Delsarte–Yudin bounds for 33 particles on the sphere S¹⁰ with the image-screened repulsion 1/r − 1/√(r² + 0.36)

N = 33 classical particles lie on the unit sphere in ℝ¹¹, and r is the chord between two. The energy E sums 1/r − 1/√(r² + 0.36) over all 528 pairs, and E₀ is its minimum.

Bounds are rounded outwards (lower ones down, upper ones up). Gaps come from the printed bounds.

Write 1/r − 1/√(r² + 0.36) as f(t), with t = x·y = 1 − r²/2. The zonal polynomials of S¹⁰ are P₁ = t, P₂ = (11t² − 1)/10, P₃ = (13t³ − 3t)/10, P₄ = (65t⁴ − 26t² + 1)/40, … By the addition theorem, each structure factor S_k = 1 + (2/33) Σ_pairs P_k(t) is a sum of squares. For h = Σ c_k P_k,
E = 544.5 c₀ − 16.5 h(1) + Σ_pairs (f − h) + 16.5 Σ_(k≥1) c_k S_k,
so E₀ ≥ 544.5 c₀ − 16.5 h(1) if h ≤ f and c₁, c₂, … ≥ 0.

Where should h touch f? The uniform moments are ⟨t^j⟩ = 0, 1/11, 0, 3/143, … If S₁ to S_m vanished, a particle's 32 partners would have Σ t^j = 33⟨t^j⟩ − 1 = −1, 2, −1, −4/13, … up to j = m. Rule m, the Gauss or Radau quadrature for these sums, puts w partners at each root t of a polynomial. As f's derivatives are nonnegative, its Hermite interpolant there is an h ≤ f. Each has c_k ≥ 0, and proves E₀ ≥ 16.5 Σ w f. The last column is the rule's own 1 + Σ w P_(m+1)(t), which no real configuration can make negative. All entries are calculated from the unrounded t and w.
m | polynomial | t (w) | f(t) | lower bound | S_(m+1)
1 | 32t + 1 | −1/32 (32) | 0.05382 | 28.41 | −2.2
2 | (t + 1)(31t − 1) | −1 (1.97), 1/31 (30.03) | 0.02109, 0.05877 | 29.804 | −1.3
3 | 21t² + 10t − 1 | −0.561 (5.75), 0.085 (26.25) | 0.03005, 0.06347 | 30.340 | 1.4
At m = 4, the rule has a root outside (−1, 1). Rule 3 has S₅ = 1.4, S₆ = 0.73, S₇ = 0.88, S₈ = 1.1, S₉ = 1.0, and nothing negative up to k = 16, so by duality those degrees add nothing.

For an explicit h of degree 3, round the nodes to −0.6, −0.6, 0.1, 0.1 (doubled where h is tangent). Calculated unrounded and shown to 6 decimals, f's divided differences are
order 0: 0.029018, 0.029018, 0.064942, 0.064942
order 1: 0.025817, 0.05132, 0.09908
order 2: 0.036434, 0.068229
order 3: 0.045422
h = 0.029018 + 0.025817(t + 0.6) + 0.036434(t + 0.6)² + 0.045422(t + 0.6)²(t − 0.1)
= 0.055989 + 0.080438t + 0.086397t² + 0.045422t³
= 0.063843 + 0.09092 P₁ + 0.078543 P₂ + 0.03494 P₃.
Here f − h = (t + 0.6)²(t − 0.1)² f⁽⁴⁾(ξ)/24 ≥ 0, h(1) = 0.268246 and E₀ ≥ 30.33.

The best of 1000 numerical descents has, numerically, 4 kinds of site (16 + 10 + 5 + 2), with t from −0.807 to 0.217. Its verified energy gives 30.340 ≤ E₀ ≤ 30.508. Random positions average 35.805, so the correlation energy (the amount that the upper bound saves) is 5.297. Relative to the correlation energy, the gap is 40% at degree 1, 13% at 2 and 3.2% at 3.

Of the remaining gap of 0.168, Σ (f − h) supplies 64.3% (all shares are uncertified, and from unrounded values). Here the trial's pairs are assigned to the relaxed optimum's nearest shell in t:
r | partners, relaxed | partners, trial | share of gap
1.353 | 26.2 | 27.39 | 59.7%
1.767 | 5.75 | 4.61 | 4.6%
The S_k supply 35.7%. Forbidding P_k at degree 3 adds the last column to the relative gap. A 0 means zero within the solvers' tolerance.
k | c_k | relaxed S_k | trial S_k | share of gap | loss
1 | 0.0905 | 0 | 1.8×10⁻⁷ | under 0.1% | 263%
2 | 0.0778 | 0 | 0.013 | 10.2% | 36%
3 | 0.0355 | 0 | 0.073 | 25.5% | 10%

No slack term can exceed the gap, so a ground state has every r ≥ 0.68 (by interval bounds on the last f − h; the trial's least is 1.252) and S₁ ≤ 0.168/(16.5c₁) ≤ 0.12, or |Σx| ≤ 2.0.